Spectral gap of a quantum graph with 14 vertices and 20 wires

The wires are AB, AC, BJ, CF, FK of length 1; AD, BI, DG, EL, FJ, GI, GJ of length 2; DE, GH, HK, HL, KL of length 3; CK, EM, IN of length 4. The Hamiltonian is −d²/dx², with ψ continuous and outgoing slopes that add up to zero at each vertex, so λ₁ = 0. Bound the gap λ₂. Does an extra wire raise it or lower it?

Bounds are rounded outwards (lower ones down, upper ones up). Percentages and ratios come from the printed bounds.

Cutting EM or IN disconnects the graph, so rearrangement compares it only with an interval of the same length 46 (Nicaise): λ₂ ≥ π²/2116 ≥ 0.00466.

From above, take ψ linear on each wire, with A = −1, B = −2, C = −1, D = 0, E = 5, F = −1, G = −2, H = 1, I = −4, J = −2, K = 0, L = 3, M = 10, N = −8.

wire | ℓ | ∫ψ′² | ∫ψ | ∫ψ²
AB | 1 | 1 | −3/2 | 7/3
AC | 1 | 0 | −1 | 1
AD | 2 | 1/2 | −1 | 2/3
BI | 2 | 2 | −6 | 56/3
BJ | 1 | 0 | −2 | 4
CF | 1 | 0 | −1 | 1
CK | 4 | 1/4 | −2 | 4/3
DE | 3 | 25/3 | 15/2 | 25
DG | 2 | 2 | −2 | 8/3
EL | 2 | 2 | 8 | 98/3
EM | 4 | 25/4 | 30 | 700/3
FJ | 2 | 1/2 | −3 | 14/3
FK | 1 | 1 | −1/2 | 1/3
GH | 3 | 3 | −3/2 | 3
GI | 2 | 2 | −6 | 56/3
GJ | 2 | 0 | −4 | 8
HK | 3 | 1/3 | 3/2 | 1
HL | 3 | 4/3 | 6 | 13
IN | 4 | 4 | −24 | 448/3
KL | 3 | 3 | 9/2 | 9
all | 46 | 75/2 | 2 | 1589/3

With its mean removed, λ₂ ≤ (75/2)/(1589/3 − 2²/46) = 5175/73082 ≤ 0.07082.

On all such functions, ∫ψ′² − 0.069∫ψ² has the diagonal (2.408, 2.408, 2.112, 1.172, 0.8763, 2.408, 1.626, 0.793, 1.066, 1.885, 1.664, 0.9827, 0.158, 0.158) and the off-diagonals −1.0115 for ℓ = 1, −0.523 for ℓ = 2, −0.3678 for ℓ = 3 and −0.296 for ℓ = 4. Of its pivots 2.41, 1.98, 1.60, 0.990, 0.740, 1.73, 1.29, 0.688, 0.613, −0.076, 12.1, 1.00, 0.047, 0.0018, one is negative, so these functions' gap exceeds 0.069. The rest of a general ψ vanishes at the vertices, adds its energy without a cross term, and costs at least π²/16. By Cauchy–Schwarz, 1/λ₂ ≤ 1/0.069 + 16/π², so λ₂ ≥ 0.06205. Dividing the wires into equal elements, the same two arguments give:

length | nodes | lower | upper | width/upper | time
1 | 40 | 0.06433 | 0.06476 | 0.66% | 2 ms
1/2 | 86 | 0.06438 | 0.06450 | 0.19% | 5 ms
1/4 | 178 | 0.064403 | 0.064430 | 0.042% | 20 ms
1/8 | 362 | 0.0644071 | 0.0644138 | 0.010% | 90 ms

On a wire of length ℓ, a solution of energy k² is fixed by its end values, which allows an exact count. The number of levels below k² is Σ⌊kℓ/π⌋ plus the number of negative Gaussian pivots of the vertex matrix with diagonal Σ cot kℓ and off-diagonals −1/sin kℓ.

Here every kℓ is below π, so only the pivots count.

k | pivots, A to N | count
0.25378 | 9.51, 7.84, 6.31, 3.93, 2.93, 6.86, 5.15, 2.74, 2.46, −0.060, 220, 4.15, 0.187, 0.00015 | 1
0.25379 | 9.51, 7.84, 6.31, 3.93, 2.93, 6.86, 5.15, 2.74, 2.46, −0.060, 218, 4.15, 0.186, −3.7×10⁻⁵ | 2

The count alone gives 0.0644042 ≤ λ₂ ≤ 0.0644094, and its lower bound is 14 times the first one. The elements' best lower bound is sharper, so in all 0.0644071 ≤ λ₂ ≤ 0.0644094.

An extra wire adds both a connection and some length. The same count is repeated for four of the 91 pairs of vertices, starting where the trial ψ differs most.

added | ℓ | trial ψ at its vertices | new λ₂ ≥ | new λ₂ ≤ | change of midpoint
MN | 1 | 10, −8 | 0.085664 | 0.085665 | +33%
MN | 3 | 10, −8 | 0.066849 | 0.066850 | +3.8%
MN | 8 | 10, −8 | 0.039564 | 0.039565 | −39%
BN | 1 | −2, −8 | 0.068429 | 0.068430 | +6.2%
BN | 3 | −2, −8 | 0.064002 | 0.064003 | −0.63%
BN | 8 | −2, −8 | 0.046599 | 0.046600 | −28%
KL | 1 | 0, 3 | 0.068645 | 0.068646 | +6.6%
KL | 3 | 0, 3 | 0.066123 | 0.066125 | +2.7%
KL | 8 | 0, 3 | 0.061550 | 0.061551 | −4.4%
DF | 1 | 0, −1 | 0.064883 | 0.064885 | +0.74%
DF | 3 | 0, −1 | 0.064672 | 0.064674 | +0.41%
DF | 8 | 0, −1 | 0.064372 | 0.064373 | −0.06%

Among these, the largest rise is 33%, for MN of length 1, and the largest fall is 39%, for MN of length 8.